Masses 1, 5 and 10 with charges 3, 2 and 1 in a 3D trap, at coupling 0.2

In the 3D continuum (ħ = 1), with no exchange symmetry imposed,
H = p₁²/2 + p₂²/10 + p₃²/20 + 3r₁²/2 + r₂² + r₃²/2 + 1.2/r₁₂ + 0.6/r₁₃ + 0.4/r₂₃.
Bound the lowest energy E.

Final and intermediate bounds are rounded outwards (lower ones down, upper ones up), with their coefficients rounded in the safe direction. Gaps come from the printed bounds.

1. No repulsion. Dropping the positive repulsion leaves independent oscillators, so E ≥ (3/2)(√3 + √10/5 + √10/10) ≥ 4.021.

2. Tangents. By convexity in r², g/r ≥ 3g/(2d) − gr²/(2d³):
d = 1.4: 1.2/r₁₂ ≥ 1.2857 − 0.438r₁₂²/2
d = 1.3: 0.6/r₁₃ ≥ 0.6923 − 0.274r₁₃²/2
d = 1.2: 0.4/r₂₃ ≥ 0.5 − 0.232r₂₃²/2
The potential is then at least 2.478 + Σ Kᵢⱼrᵢ·rⱼ/2, with K = [2.288, 0.438, 0.274; 0.438, 1.33, 0.232; 0.274, 0.232, 0.494].

3. A sum of squares. For symmetric B and the mass matrix M, Σ ‖(∇ⱼ + (Br)ⱼ)ψ‖²/(2mⱼ) ≥ 0 says that the kinetic energy plus r·BM⁻¹Br/2 is at least (3/2)Σ Bᵢᵢ/mᵢ. B = [1.5, 0.22, 0.15; 0.22, 2.51, 0.28; 0.15, 0.28, 2.1] leaves
K − BM⁻¹B = [0.02607, −0.00664, 0.00518; −0.00664, 0.01374, −0.00036; 0.00518, −0.00036, 0.01482],
which is diagonally dominant, hence nonnegative. Dropping it, E ≥ 2.478 + (3/2)(1.5 + 2.51/5 + 2.1/10) = 5.796.

4. A Gaussian trial state. In exp(−r·Cr/20), ⟨pᵢ²⟩ = 0.15Cᵢᵢ, and each Cartesian component has the covariance 5C⁻¹. A component of rᵢⱼ has the variance σ² = 5(C⁻¹ᵢᵢ + C⁻¹ⱼⱼ − 2C⁻¹ᵢⱼ), and ⟨1/rᵢⱼ⟩ = √(2/π)/σ. Take C = [14, 3, 2; 3, 23, 3; 2, 3, 20], whose leading minors are 14, 313, 6078, with C⁻¹ = [451, −54, −37; −54, 276, −36; −37, −36, 313]/6078.
Kinetic energy: 0.075(14 + 23/5 + 20/10) = 1.545
Trap: (15/2)(3·451 + 2·276 + 313)/6078 ≤ 2.7370
Repulsion: √(2431.2/π)·(1.2/√835 + 0.6/√838 + 0.4/√661) ≤ 2.1647
So E ≤ 1.545 + 2.7370 + 2.1647 ≤ 6.447.

Result: 5.796 ≤ E ≤ 6.447. The gap is 26.8% of the trial energy's rise above step 1, 2.426.

Second case. With no exchange symmetry imposed,
H = p₁²/2 + p₂²/10 + p₃²/20 + 3r₁²/2 + r₂² + r₃²/2 + 3/r₁₂ + 1.5/r₁₃ + 1/r₂₃.

1. No repulsion. As in the last case.

2. Tangents. By convexity in r², g/r ≥ 3g/(2d) − gr²/(2d³):
d = 1.6: 3/r₁₂ ≥ 2.8125 − 0.733r₁₂²/2
d = 1.6: 1.5/r₁₃ ≥ 1.4062 − 0.367r₁₃²/2
d = 1.5: 1/r₂₃ ≥ 1 − 0.297r₂₃²/2
The potential is then at least 5.2187 + Σ Kᵢⱼrᵢ·rⱼ/2, with K = [1.9, 0.733, 0.367; 0.733, 0.97, 0.297; 0.367, 0.297, 0.336].

3. A sum of squares. B = [1.36, 0.41, 0.22; 0.41, 1.97, 0.37; 0.22, 0.37, 1.59] leaves
K − BM⁻¹B = [0.01194, 0.00572, 0.00248; 0.00572, 0.01203, 0.00219; 0.00248, 0.00219, 0.00741],
which is diagonally dominant, hence nonnegative. Dropping it, E ≥ 5.2187 + (3/2)(1.36 + 1.97/5 + 1.59/10) ≥ 8.088.

4. A Gaussian trial state. Take C = [13, 5, 3; 5, 18, 4; 3, 4, 13], whose leading minors are 13, 209, 2467, with C⁻¹ = [218, −53, −34; −53, 160, −37; −34, −37, 209]/2467.
Kinetic energy: 0.075(13 + 18/5 + 13/10) = 1.3425
Trap: (15/2)(3·218 + 2·160 + 209)/2467 ≤ 3.5965
Repulsion: √(986.8/π)·(3/√484 + 1.5/√495 + 1/√443) ≤ 4.4538
So E ≤ 1.3425 + 3.5965 + 4.4538 ≤ 9.393.

Result: 8.088 ≤ E ≤ 9.393. The gap is 24.3% of the trial energy's rise above step 1, 5.372.

Third case. With no exchange symmetry imposed,
H = p₁²/2 + p₂²/10 + p₃²/20 + 3r₁²/2 + r₂² + r₃²/2 + 6/r₁₂ + 3/r₁₃ + 2/r₂₃.

1. No repulsion. Dropping the positive repulsion leaves independent oscillators, so E ≥ (3/2)(√3 + √10/5 + √10/10) ≥ 4.02.

2. Tangents. By convexity in r², g/r ≥ 3g/(2d) − gr²/(2d³):
d = 1.9: 6/r₁₂ ≥ 4.736 − 0.875r₁₂²/2
d = 2: 3/r₁₃ ≥ 2.25 − 0.375r₁₃²/2
d = 1.9: 2/r₂₃ ≥ 1.578 − 0.292r₂₃²/2
The potential is then at least 8.564 + Σ Kᵢⱼrᵢ·rⱼ/2, with K = [1.75, 0.875, 0.375; 0.875, 0.833, 0.292; 0.375, 0.292, 0.333].

3. A sum of squares. B = [1.29, 0.54, 0.23; 0.54, 1.61, 0.35; 0.23, 0.35, 1.56] leaves
K − BM⁻¹B = [0.02229, −0.00353, 0.00462; −0.00353, 0.01073, 0.0005; 0.00462, 0.0005, 0.01224],
which is diagonally dominant, hence nonnegative. Dropping it, E ≥ 8.564 + (3/2)(1.29 + 1.61/5 + 1.56/10) ≥ 11.21.

4. A Gaussian trial state. Take C = [13, 6, 3; 6, 14, 4; 3, 4, 12], whose leading minors are 13, 146, 1562, with C⁻¹ = [152, −60, −18; −60, 147, −34; −18, −34, 146]/1562.
Kinetic energy: 0.075(13 + 14/5 + 12/10) = 1.275
Trap: (15/2)(3·152 + 2·147 + 146)/1562 ≤ 4.303
Repulsion: √(624.8/π)·(6/√419 + 3/√334 + 2/√361) ≤ 7.934
So E ≤ 1.275 + 4.303 + 7.934 ≤ 13.52.

Result: 11.21 ≤ E ≤ 13.52. The gap is 24.3% of the trial energy's rise above step 1, 9.5.